The mean radius and mean inverse square radius of an electron screened by a frozen 1s cloud, for l = 1

One particle moves in the 3D continuum with H = −½∇² + V, where V = −3/r + (−1/r − 7/2) exp(−7r). Its lowest state with angular momentum l = 1 is ψ, with energy E₀. Enclose the mean radius ⟨r⟩ and the mean inverse square radius ⟨1/r²⟩, using trial functions that are r exp(−κr) times a polynomial of n terms. Bounds are rounded outwards. Widths are taken from the printed bounds; other table entries, intermediate steps and diagnostics use unrounded values.

The bound τ is rounded up, except where it multiplies another number. The table's energies E and the margin after “within” are rounded up too.

The cloud's potential is positive, so V ≥ −4/r, and the second l = 1 level is at least that Coulomb problem's, β = −8/9.

Take the radial trial function φ = g = r exp(−8r/5). Averages over the density g²r² are [rᵏ exp(−μr)] = (131072/9375)(k + 4)!/(16/5 + μ)^(k + 5). Hφ = hg, with h = 1/(5r) − 32/25 + (−1/r − 7/2) exp(−7r). So E = [h] ≈ 4/25 − 32/25 − 0.007749777 − 0.01063695 ≈ −1.1384, and [h²] ≈ 1.30355, which before rounding leaves the variance σ² ≈ 0.0076246. By Temple and Eckart, φ's angle to ψ has tan θ ≤ τ = σ/(β − E) = 0.087319/0.24950 ≈ 0.3500.

A small angle alone does not bound an unbounded A. But expanding ⟨ψ|A|φ⟩ about either state shows that their means differ by at most τ(Δ + Δ_ψ), where Δ and Δ_ψ are the standard deviations of A in φ and ψ. For A = r, φ has ⟨A⟩ = 25/16 ≈ 1.562 and ⟨A²⟩ = 375/128, so Δ = 0.6988. The gap limits ψ's spread: Aψ's excited part has the energy ½⟨A′²⟩, so Δ_ψ² ≤ ⟨A′²⟩/(2(β − E)) ≤ 1.416². So ⟨A⟩ ≤ 1.562 + 0.3500×(0.6988 + 1.416) ≈ 2.303. From below, A ≥ 0 is enough (Weinhold): ⟨A⟩ ≥ ⟨ψ|A|φ⟩²/1.562 ≥ (1.562 − 0.3500×0.6988)²/(1.562(1 + τ²)) ≈ 0.9903.

For A = 1/r², Hardy's inequality for l = 1 gives A ≤ 8T/9. For l = 1, the kinetic energy T obeys T/2 − 4/r ≥ −4, so T ≤ 2(H + 4). The error δ = φ − ψ cos θ has ‖δ‖² ≤ τ²/(1 + τ²) = 0.1092 and, by Temple, ⟨δ|H − E₀|δ⟩ = E − E₀ ≤ σ²/(β − E) = 0.0306. So ⟨δ|T|δ⟩ ≤ 2(0.0306 + 0.109×2.862) ≈ 0.686. In φ, ⟨A⟩ = 64/75 ≈ 0.8533, and since √⟨A⟩ is a norm, cos θ √⟨A⟩ in ψ is within 0.781 of 0.9238. That gives [0.02, 3.27].

Each row takes the round κ with the least τ, in a range set by a numerical estimate of ⟨r⟩, with round coefficients up to n = 2 and Ritz vectors beyond, all evaluated in exact rationals. The times leave out the search:
n | κ | ms | E | σ | τ | ⟨r⟩ in φ | in ψ | ⟨1/r²⟩ in φ | in ψ
1 | 8/5 | 0.6 | −1.13838 | 0.0873 | 0.350 | 1.562 | [0.99, 2.31] | 0.8533 | [0.02, 3.27]
2 | 8/5 | 1 | −1.13934 | 0.0857 | 0.343 | 1.582 | [1.01, 2.31] | 0.8327 | [0.02, 3.15]
3 | 2 | 3 | −1.14041 | 0.0314 | 0.125 | 1.625 | [1.42, 1.90] | 0.8008 | [0.36, 1.43]
4 | no smaller τ found | – | – | – | – | – | – | – | –
6 | 9/4 | 5 | −1.14065 | 0.0125 | 0.0499 | 1.635 | [1.55, 1.75] | 0.7974 | [0.60, 1.03]
8 | 7/3 | 8 | −1.14066 | 0.00157 | 0.00626 | 1.635 | [1.625, 1.649] | 0.7975 | [0.771, 0.825]
12 | 3 | 19 | −1.14066 | 0.000325 | 0.00130 | 1.6350 | [1.6331, 1.6379] | 0.7975 | [0.792, 0.803]

The last intervals are 0.29% and 1.4% of their middles wide. Finite differences (uncertified) give ⟨r⟩ = 1.635 and ⟨1/r²⟩ = 0.7975, and the rest of the spectrum from −0.505, so β keeps 40% of the gap. The worked φ's true tan θ is 0.051, against 0.35. For ⟨r⟩, the true Δ_ψ is 0.739, against the last row's bound of 1.41.